The order of the low levels of two electrons on charges 1/2, 1, 1/2, 1/2 and 1/2 (centred tetrahedron, R = 3 bohr)

Two electrons move in the continuum around fixed point charges: X(2), X(3), X(4) and X(5) form a regular tetrahedron, at a distance R from X(1) at its centre, where R = 3. In atomic units Ĥ = h₁ + h₂ + 1/r₁₂, with h = −∇²/2 − (1/2)/r_X(1) − 1/r_X(2) − (1/2)/r_X(3) − (1/2)/r_X(4) − (1/2)/r_X(5). Energies omit the Coulomb energy among the centres, 3·(1/4)/3 + (1/2)/3 + 3·(1/4)/4.899 + 3·(1/2)/4.899 ≈ 0.876. The point group is C3v, with X(1) at (0, 0, 0.50), X(2) at (0, 0, −2.50) and X(3) at (2.83, 0, 1.50) and the others placed by symmetry. Levels are numbered 1¹A₁, 2¹A₁, … in each sector. How much of their order can be proved?

Bounds are rounded outwards (lower ones down, upper ones up). Gaps come from the printed numbers.

The states of h below −0.221 are counted by the eigenvalues above 1 of its Birman–Schwinger kernel. Expanding that in 1425 Sturmians, with a bound on the rest, shows that eigenvalue number 28 is at most 0.97, so there are only 27: 10×a₁ + 8×e + a₂. Gaussian orbitals |i⟩ approximate those, and 2×a₁ + e more allow for correlation. Bounds on their residuals prove h ≥ Σ eᵢ|i⟩⟨i| − 0.221(1 − P), where P projects on all 31. These are the main ones used below, with their radius about the centre of charge, their mean inverse distance from each kind of centre (which shows where they sit) and their e:

orbital | √⟨r²⟩ | ⟨1/r_X(1)⟩ | ⟨1/r_X(2)⟩ | ⟨1/r_X(3)⟩ | e
1a₁ | 2.54 | 0.47 | 0.82 | 0.25 | −1.0141
2a₁ | 2.81 | 0.54 | 0.51 | 0.32 | −0.8159
1e | 3.51 | 0.35 | 0.25 | 0.34 | −0.6448
3a₁ | 4.26 | 0.42 | 0.28 | 0.27 | −0.5201
4a₁ | 4.4 | 0.29 | 0.29 | 0.24 | −0.4639
2e | 4.3 | 0.26 | 0.30 | 0.25 | −0.4613

Without repulsion a configuration has its bare energy, the sum of its e. A state with an electron outside P is only known to lie above −1.0141 − 0.221 = −1.2351, a ceiling on every bound from these orbitals. Bazley's projection restores part of the repulsion: by Cauchy–Schwarz, 1/r₁₂ is at least the operator that is (Q r₁₂ Q)⁻¹ on a set Q of configurations and 0 elsewhere, so that replacement lowers every level. Here Q holds all 961 products, and the true Ĥ in the same space gives upper bounds (29 s). Each gap is relative to the level's distance below the one-electron ion at −1.014.

level | leading configuration (uncertified) | its bare energy | lower | upper | gap
1¹A₁ | (1a₁)² 70% | −1.0141 − 1.0141 = −2.0282 | −1.646 | −1.633 | 2.1%
1³A₁ | 1a₁ 2a₁ 95% | −1.0141 − 0.8159 = −1.8300 | −1.575 | −1.569 | 1.1%
1³E | 1a₁ 1e 94% | −1.0141 − 0.6448 = −1.6589 | −1.428 | −1.421 | 1.7%
2¹A₁ | 1a₁ 2a₁ 52% | −1.0141 − 0.8159 = −1.8300 | −1.428 | −1.401 | 7.0%
1¹E | 1a₁ 1e 85% | −1.0141 − 0.6448 = −1.6589 | −1.412 | −1.404 | 2.1%
3¹A₁ | (2a₁)² 65% | −0.8159 − 0.8159 = −1.6318 | −1.330 | −1.318 | 3.9%
2³A₁ | 1a₁ 3a₁ 84% | −1.0141 − 0.5201 = −1.5342 | −1.317 | −1.309 | 2.7%
4¹A₁ | 1a₁ 3a₁ 48% | −1.0141 − 0.5201 = −1.5342 | −1.283 | −1.271 | 4.7%
3³A₁ | 1a₁ 4a₁ 85% | −1.0141 − 0.4639 = −1.4780 | −1.270 | −1.265 | 2.0%
2³E | 1a₁ 2e 66% | −1.0141 − 0.4613 = −1.4754 | −1.253 | −1.246 | 3.0%

The same calculation puts every other level at −1.243 or above, so exactly 4·1 + 1·2 + 3·3 + 2·6 = 27 states lie lower, counting each level's spin and spatial degeneracy. The proved order is 1¹A₁ < 1³A₁ < {1³E, 2¹A₁, 1¹E} < 3¹A₁ < 2³A₁ < 4¹A₁ < 3³A₁ < 2³E, with chains of overlapping enclosures in braces. Within braces, 1³E lies below 1¹E.

Separate Temple–Lehmann bounds with correlated Gaussians narrow 1¹A₁ to [−1.637113, −1.636941], 1³A₁ to [−1.5703401, −1.5702728] and 1³E to [−1.423828, −1.423559].

Where one configuration makes up at least half of both a triplet and a singlet of the same symmetry, the best of these enclosures test Hund's rule. The means are those of the pure configuration in each spin:

configuration | levels | ⟨r₁₂⟩ | ⟨1/r₁₂⟩ | singlet − triplet | lower level
1a₁ 2a₁ | 1³A₁, 2¹A₁ | 4.08, 2.91 | 0.278, 0.495 | [0.1422728, 0.1693401] | triplet
1a₁ 1e | 1³E, 1¹E | 4.46, 4.09 | 0.255, 0.304 | [0.011559, 0.019828] | triplet